Two proposed lower bounds for one electron and charges 3/2 and 1 at R = 1.7

In atomic units and in the continuum, h = −∇²/2 − 3/(2r₁) − 1/r₂, with the centres fixed 1.7 apart. E is its lowest level.
Test these claims.
(a) Give the centres 3/4 and 1/4 of the kinetic energy: E ≥ −(9/8)/(3/4) − (1/2)/(1/4).
(b) The first atom has at least −9/8, and by Newton's theorem its cloud feels at most 1/1.7 from the other centre, so E ≥ −9/8 − 1/1.7.

Final and intermediate bounds are rounded outwards (lower ones down, upper ones up), with their coefficients and those of P rounded in the safe direction. Gaps come from the printed bounds.

1. A bound that holds. Put ξ = (r₁ + r₂)/1.7, η = (r₂ − r₁)/1.7, x = (1 − η)/2 and ψ = (ξ + c)^σ·e^(βη − pξ)P(x), with σ = 4.25/(2p) − 1. Then hψ/ψ + 2p²/1.7² = (GP/P − f)/(2r₁r₂), where y = 1/(ξ + c),
f = σ[2pc + σ + 1 − 2(p(c² − 1) + cσ)y + (σ − 1)(c² − 1)y²] and GP = x(1 − x)(4(p² − β²)P + 4βP′ − P″) + (1 − 2x)((2β − 0.85)P − P′).
By Barta's inequality, P > 0 and GP ≥ P·max f prove that h is at least −2p²/R², with R the distance between the centres. P comes from the power series, and a polynomial is nonnegative on [0, 1] if its coefficients' running sums are.
At p = 1.61, σ = 4.25/3.22 − 1 ≈ 0.31988, and c = 0.9 gives f ≤ 1.350 + 0.012y + 0.042y² ≤ 1.368 for 0 < y ≤ 1/1.9.
With β = 0.8, P = 1 − 0.62x + 0.86x² + 0.04x³ + 0.35x⁴ + 0.17x⁵ + 0.14x⁶ has GP − 1.368P = 0.002 + 0.02756x + 0.036912x² + 0.001712x³ + 0.166812x⁴ + 0.090544x⁵ + 4.100968x⁶ − 3.132252x⁷ − 1.093176x⁸, with running sums 0.002, 0.02956, 0.066472, 0.068184, 0.234996, 0.32554, 4.426508, 1.294256, 0.20108.
So E ≥ −2·1.61²/1.7² ≥ −1.7939.

2. A trial state. Take e^(−1.47ξ)Y with Y = 1 + 0.6η + 0.6η² + 0.2η³. The volume element is (ξ² − η²)dξ dη. So for charges Z₁ and Z₂ and a decay rate w in ξ, ⟨h⟩ = 2⟨w²(ξ² − 1) + (1 − η²)Y′²/Y² − R(Z₁ + Z₂)ξ − R(Z₁ − Z₂)η⟩/(R²⟨ξ² − η²⟩), with separate averages over ξ and η. The weight e^(−2.94ξ) on ξ > 1 gives ⟨ξ⟩ = 197/147 and ⟨ξ²⟩ = 41309/21609. Also
Y² = 1 + 1.2η + 1.56η² + 1.12η³ + 0.6η⁴ + 0.24η⁵ + 0.04η⁶ and (1 − η²)Y′² = 0.36 + 1.44η + 1.8η² − 1.8η⁴ − 1.44η⁵ − 0.36η⁶.
The weight Y² has mean 288/175 on |η| < 1, and gives ⟨η⟩ = 0.4, ⟨η²⟩ = 181/405 and ⟨(1 − η²)Y′²/Y²⟩ = 1/3. So
⟨h⟩ ≈ 2(1.47²·0.91166 + 0.333333 − 4.25·1.34014 − 0.85·0.4)/(1.7²(1.91166 − 0.446914)), and ⟨h⟩ ≤ −1.7633.

3. The claims.
(a) comes to −3.5, and is sound. The best share for the first is 3/5, which gives −25/8.
(b) comes to −1.7133 (rounded down), and is false: the trial state lies at least 0.05 below it. Newton's theorem needs a spherical cloud, and the electron can move towards the other centre.

Result: −1.7939 ≤ E ≤ −1.7633. Relative to the trial state's total binding, 1.7633, the gaps are 1.7% (local energy) and 98.5% (claim (a)).